Lehmann's bounds on two ¹A₁ levels of BeH₄⁶⁺ (twisted bow tie, R = 1.5 bohr)

Two electrons move in the continuum around fixed nuclei: the equilateral triangles Be–H(1)–H(2) and Be–H(3)–H(4), of side R, point in opposite directions from Be, in perpendicular planes, where R = 1.5. In atomic units Ĥ = h₁ + h₂ + 1/r₁₂, with h = −∇²/2 − 4/r_Be − 1/r_H(1) − 1/r_H(2) − 1/r_H(3) − 1/r_H(4). Energies omit the nuclear repulsion, 2·1/1.5 + 4·4/1.5 + 4·1/2.8062 ≈ 13.425. The point group is D2d, with Be at (0, 0, 0) and H(1) at (0.53, −0.53, 1.30) and the others placed by symmetry. In the sector ¹A₁ (totally symmetric), the levels are E₀ ≤ E₁ ≤ …, with each multiplet counted once. Enclose the lowest few together.

Energy bounds are rounded outwards (lower ones and ρ down, upper ones up), and certified gaps are rounded up. The height above E₀ and its percentage come from the printed bounds.

The states of h below −1.46 are counted by the eigenvalues above 1 of its Birman–Schwinger kernel. Expanding that in 1925 Sturmians, with a bound on the rest, shows that eigenvalue number 31 is at most 0.963, so there are only 30: 7×a₁ + 6×b₂ + 7×e + 2×b₁ + a₂. Gaussian orbitals |i⟩ approximate those, and 2×e + 2×b₂ + 2×a₁ more allow for correlation. Bounds on their residuals prove h ≥ Σ eᵢ|i⟩⟨i| − 1.46(1 − P), where P projects on all 38. These are the main ones used below, with their radius about the centre of charge, their mean inverse distance from each kind of centre (which shows where they sit) and their e:

orbital | √⟨r²⟩ | ⟨1/r_Be⟩ | ⟨1/r_H(1)⟩ | e
1a₁ | 0.433 | 4.00 | 0.67 | −10.669
2a₁ | 1.43 | 1.09 | 0.73 | −4.655
3a₁ | 1.7 | 0.75 | 0.62 | −3.158
4a₁ | 2.6 | 0.65 | 0.45 | −2.472
5a₁ | 2.5 | 0.47 | 0.48 | −1.974
6a₁ | 3.2 | 0.43 | 0.38 | −1.795
7a₁ | 4.1 | 0.41 | 0.31 | −1.526

Without repulsion a configuration has its bare energy, the sum of its e. A state with an electron outside P is only known to lie above −10.669 − 1.46 = −12.129, a ceiling on every bound from these orbitals. Bazley's projection restores part of the repulsion: by Cauchy–Schwarz, 1/r₁₂ is at least the operator that is (Q r₁₂ Q)⁻¹ on a set Q of configurations and 0 elsewhere, so that replacement lowers every level.

Alone in Q, a configuration is lifted by 1/⟨r₁₂⟩, which is less than its true ⟨1/r₁₂⟩, while the others stay at their bare energies. The lowest few are:

sector | configuration | bare | ⟨r₁₂⟩ | bare + 1/⟨r₁₂⟩ | ⟨1/r₁₂⟩
¹A₁ | (1a₁)² | −10.669 − 10.669 = −21.338 | 0.5472 | −19.51 | 2.50
¹A₁ | 1a₁ 2a₁ | −10.669 − 4.655 = −15.324 | 1.390 | −14.60 | 1.01
¹A₁ | 1a₁ 3a₁ | −10.669 − 3.158 = −13.827 | 1.681 | −13.23 | 0.730
¹A₁ | 1a₁ 4a₁ | −10.669 − 2.472 = −13.141 | 2.421 | −12.73 | 0.601
¹A₁ | 1a₁ 5a₁ | −10.669 − 1.974 = −12.643 | 2.413 | −12.23 | 0.469
¹A₁ | 1a₁ 6a₁ | −10.669 − 1.795 = −12.464 | 3.044 | −12.14 | 0.424
¹A₁ | 1a₁ 7a₁ | −10.669 − 1.526 = −12.195 | 3.908 | −11.94 | 0.379

That projection supplies a ρ ≤ Eₙ. Take the lowest n Ritz functions ψ of K correlated Gaussians, with upper bounds λ and residuals r = (Ĥ − λ)ψ. If their matrix of (Ĥ − x)(Ĥ − ρ) has k negative eigenvalues, then at least k levels lie between x and ρ, so Eₙ₋ₖ > x. That is Lehmann's bound. Even with half its kinetic energy, h is certified to stay above −21. So with T the electrons' kinetic energy and any s > 0, Ĥ + c ≥ (T + s)/2 for c = 42 + s/2. Dividing the product by Ĥ + c gives a weighted bound, in which (ρ + c)μ takes the place of ‖r‖² when x is near λ, for a certified μ ≥ 2⟨r|(T + s)⁻¹|r⟩. For comparison, "one by one" estimates the gap from applying that to single functions from the top down, each taking as its ρ the better of the result for the level above and Bazley's bound on it.

¹A₁ has 9·10/2 (a₁⊗a₁) + 8·9/2 (b₂⊗b₂) + 9·10/2 (e⊗e) + 2·3/2 (b₁⊗b₁) + 1·2/2 (a₂⊗a₂) = 130 configurations. With Q made from the lowest orbitals:

orbitals | size of Q | E₀ ≥ | E₁ ≥ | E₂ ≥
1 | 1 | −19.511 | −15.324 | −13.827
2 | 2 | −19.509 | −15.324 | −13.827
3 | 4 | −19.450 | −14.560 | −13.827
5 | 5 | −19.445 | −14.555 | −13.827
8 | 10 | −19.434 | −14.550 | −13.216
11 | 16 | −19.431 | −14.549 | −13.215
17 | 31 | −19.409 | −14.515 | −13.212
30 | 81 | −19.393 | −14.503 | −13.193
34 | 104 | −19.391 | −14.502 | −13.179
38 | 130 | −19.201 | −14.431 | −13.163

Take n = 2, ρ = −13.163, s = 10 and c = 47. In brackets is each Ritz value's gap to its weighted lower bound, with both rounded outwards:

K | λ₀ | λ₁ | seconds
4 | −18.690 (9.739) | −14.027 (7.971) | 0.6
8 | −18.917 (1.034) | −14.292 (4.343) | 1.5
16 | −18.980 (0.188) | −14.367 (0.781) | 3.5
32 | −18.991 (0.016) | −14.379 (0.093) | 9.6
64 | −18.9926 (0.0015) | −14.3808 (0.0101) | 28
128 | −18.99275 (0.00012) | −14.3810 (0.0012) | 110

At K = 128, the certified gaps compare with the estimates from the matrix's diagonal alone:

level | ‖r‖²/(ρ − λ) | unweighted gap | μ(ρ + c)/(ρ − λ) | weighted gap | one by one
E₀ | 1.91/5.82975 ≈ 0.33 | 0.33 | 1.98×10⁻⁵·33.837/5.82975 ≈ 0.00011 | 0.00012 | 0.00014
E₁ | 2.08/1.2180 ≈ 1.7 | 1.8 | 4.16×10⁻⁵·33.837/1.2180 ≈ 0.0012 | 0.0012 | 0.0012

level | leading configurations (uncertified) | best enclosure | height above E₀
E₀ | (1a₁)² 98% | [−18.99287, −18.99275] | —
E₁ | 1a₁ 2a₁ 95% | [−14.3822, −14.3810] | [4.61055, 4.61187] (±0.014%)